Solvable potentials from below for a sextic potential in three dimensions

(a) A particle in three dimensions has H = −∇² + V with V = 4r⁶ + r⁴ − 2r² (ħ²/2m = 1). E₀ < E₁ < … are its levels with angular momentum ℓ = 1. Bound the first levels from below, each by its own solvable potential, and enclose the spacing E₁ − E₀.
(b) As in (a), with V = 4r⁶ + 9r⁴ − 2r².

Bounds are rounded outwards (lower ones down, upper ones up). Percentages and bounds on E₁ − E₀ come from the rounded numbers as printed.

(a) Writing ψ = rYf(r), with Y a spherical harmonic, makes f a radial function in 5 dimensions, with ∇²f = f″ + 4f′/r and weight r⁴.

By the min–max principle, V ≥ V₀ + C everywhere puts each level at least C above the matching level of V₀. The best V₀ can differ for each n.

Level n = 0. The harmonic potential V₀ = 9r² has levels eₙ = 3(4n + 5). Since
  V − V₀ + 25/4 = 4r⁶ + r⁴ − 11r² + 25/4 = 4r²(r² − 1)² + 9(r² − 5/6)² ≥ 0
min–max gives E₀ ≥ 15 − 25/4 = 35/4.

Level n = 1. The harmonic potential V₀ = 16r² has levels eₙ = 4(4n + 5). Since
  V − V₀ + 27/2 = 4r⁶ + r⁴ − 18r² + 27/2 = (r² − 1)²(4r² + 1) + 8(r² − 5/4)² ≥ 0
min–max gives E₁ ≥ 36 − 27/2 = 45/2.

Level n = 2. The harmonic potential V₀ = 25r² has levels eₙ = 5(4n + 5). Since
  V − V₀ + 25 = 4r⁶ + r⁴ − 27r² + 25 = (r² − 3/2)²(4r² + 4) + 9(r² − 4/3)² ≥ 0
min–max gives E₂ ≥ 65 − 25 = 40.

Upper bounds. The eigenvalues of H on any two-dimensional subspace, its Ritz values, lie above E₀ and E₁ in turn. Take φ = √r·e^(−5r²/2) and the orthogonal χ = (r² − 3/5)φ. Matrix elements are taken as (g, Hh) = ∫(g′h′ + Vgh). Averaging over the normalized φ², ⟨rⁿ⁺²⟩/⟨rⁿ⟩ = (n + 6)/10, so ⟨1/r²⟩ = 5/2, ⟨r²⟩ = 3/5, ⟨r⁴⟩ = 12/25, ⟨r⁶⟩ = 12/25, ⟨r⁸⟩ = 72/125 and ⟨r¹⁰⟩ = 504/625. Then
  (φ, Hφ) = ⟨4r⁶ + r⁴ + 23r² − 5 + 1/(4r²)⟩ = 48/25 + 12/25 + 69/5 − 5 + 5/8 = 473/40
  (φ, Hχ) = ⟨4r⁸ − 7r⁶/5 + 112r⁴/5 − 144r²/5 + 17/4 − 3/(20r²)⟩ = 288/125 − 84/125 + 1344/125 − 432/25 + 17/4 − 3/8 = −1021/1000
  (χ, Hχ) = ⟨4r¹⁰ − 19r⁸/5 + 581r⁶/25 − 1306r⁴/25 + 3253r²/100 − 33/10 + 9/(100r²)⟩ = 2016/625 − 1368/625 + 6972/625 − 15672/625 + 9759/500 − 33/10 + 9/40 = 17799/5000
  ‖χ‖² = ⟨r⁴ − 6r²/5 + 9/25⟩ = 12/25 − 18/25 + 9/25 = 3/25
The Ritz values solve (E − 473/40)(E − 5933/200) = 1042441/120000, so E₀ ≤ 4149/200 − √((223/25)² + 1042441/120000) < 11.4 and E₁ ≤ 4149/200 + √((223/25)² + 1042441/120000) < 30.2.

So 8.7 ≤ E₀ ≤ 11.4 and 22.5 ≤ E₁ ≤ 30.2, which gives 11.1 ≤ E₁ − E₀ ≤ 21.5. Numerically (not certified) the levels are 11.20, 29.51 and 52.31, so the lower bounds 8.7, 22.5 and 40.0 miss by 14%, 38% and 67% of the first spacing.

(b) Level n = 0. The harmonic potential V₀ = 16r² has levels eₙ = 4(4n + 5). Since
  V − V₀ + 41/6 = 4r⁶ + 9r⁴ − 18r² + 41/6 = (r² − 2/3)²(4r² + 25/3) + 6(r² − 13/18)² ≥ 0
min–max gives E₀ ≥ 20 − 41/6 = 79/6.

Level n = 1. The harmonic potential V₀ = 25r² has levels eₙ = 5(4n + 5). Since
  V − V₀ + 57/4 = 4r⁶ + 9r⁴ − 27r² + 57/4 = (r² − 1)²(4r² + 8) + 9(r² − 5/6)² ≥ 0
min–max gives E₁ ≥ 45 − 57/4 = 123/4.

Level n = 2. The harmonic potential V₀ = 36r² has levels eₙ = 6(4n + 5). Since
  V − V₀ + 26 = 4r⁶ + 9r⁴ − 38r² + 26 = (r² − 1)²(4r² + 1) + 16(r² − 5/4)² ≥ 0
min–max gives E₂ ≥ 78 − 26 = 52.

Upper bounds. Take φ = √r·e^(−3r²) and the orthogonal χ = (r² − 1/2)φ. Averaging over the normalized φ², ⟨rⁿ⁺²⟩/⟨rⁿ⟩ = (n + 6)/12, so ⟨1/r²⟩ = 3, ⟨r²⟩ = 1/2, ⟨r⁴⟩ = 1/3, ⟨r⁶⟩ = 5/18, ⟨r⁸⟩ = 5/18 and ⟨r¹⁰⟩ = 35/108. Then
  (φ, Hφ) = ⟨4r⁶ + 9r⁴ + 34r² − 6 + 1/(4r²)⟩ = 10/9 + 3 + 17 − 6 + 3/4 = 571/36
  (φ, Hχ) = ⟨4r⁸ + 7r⁶ + 59r⁴/2 − 35r² + 17/4 − 1/(8r²)⟩ = 10/9 + 35/18 + 59/6 − 35/2 + 17/4 − 3/8 = −53/72
  (χ, Hχ) = ⟨4r¹⁰ + 5r⁸ + 26r⁶ − 247r⁴/4 + 131r²/4 − 11/4 + 1/(16r²)⟩ = 35/27 + 25/18 + 65/9 − 247/12 + 131/8 − 11/4 + 3/16 = 1355/432
  ‖χ‖² = ⟨r⁴ − r² + 1/4⟩ = 1/3 − 1/2 + 1/4 = 1/12
The Ritz values solve (E − 571/36)(E − 1355/36) = 2809/432, so E₀ ≤ 107/4 − √((98/9)² + 2809/432) < 15.6 and E₁ ≤ 107/4 + √((98/9)² + 2809/432) < 38.0.

So 13.1 ≤ E₀ ≤ 15.6 and 30.7 ≤ E₁ ≤ 38.0, which gives 15.1 ≤ E₁ − E₀ ≤ 24.9. Numerically (not certified) the levels are 15.44, 37.43 and 64.03, so the lower bounds 13.1, 30.7 and 52.0 miss by 11%, 31% and 55% of the first spacing.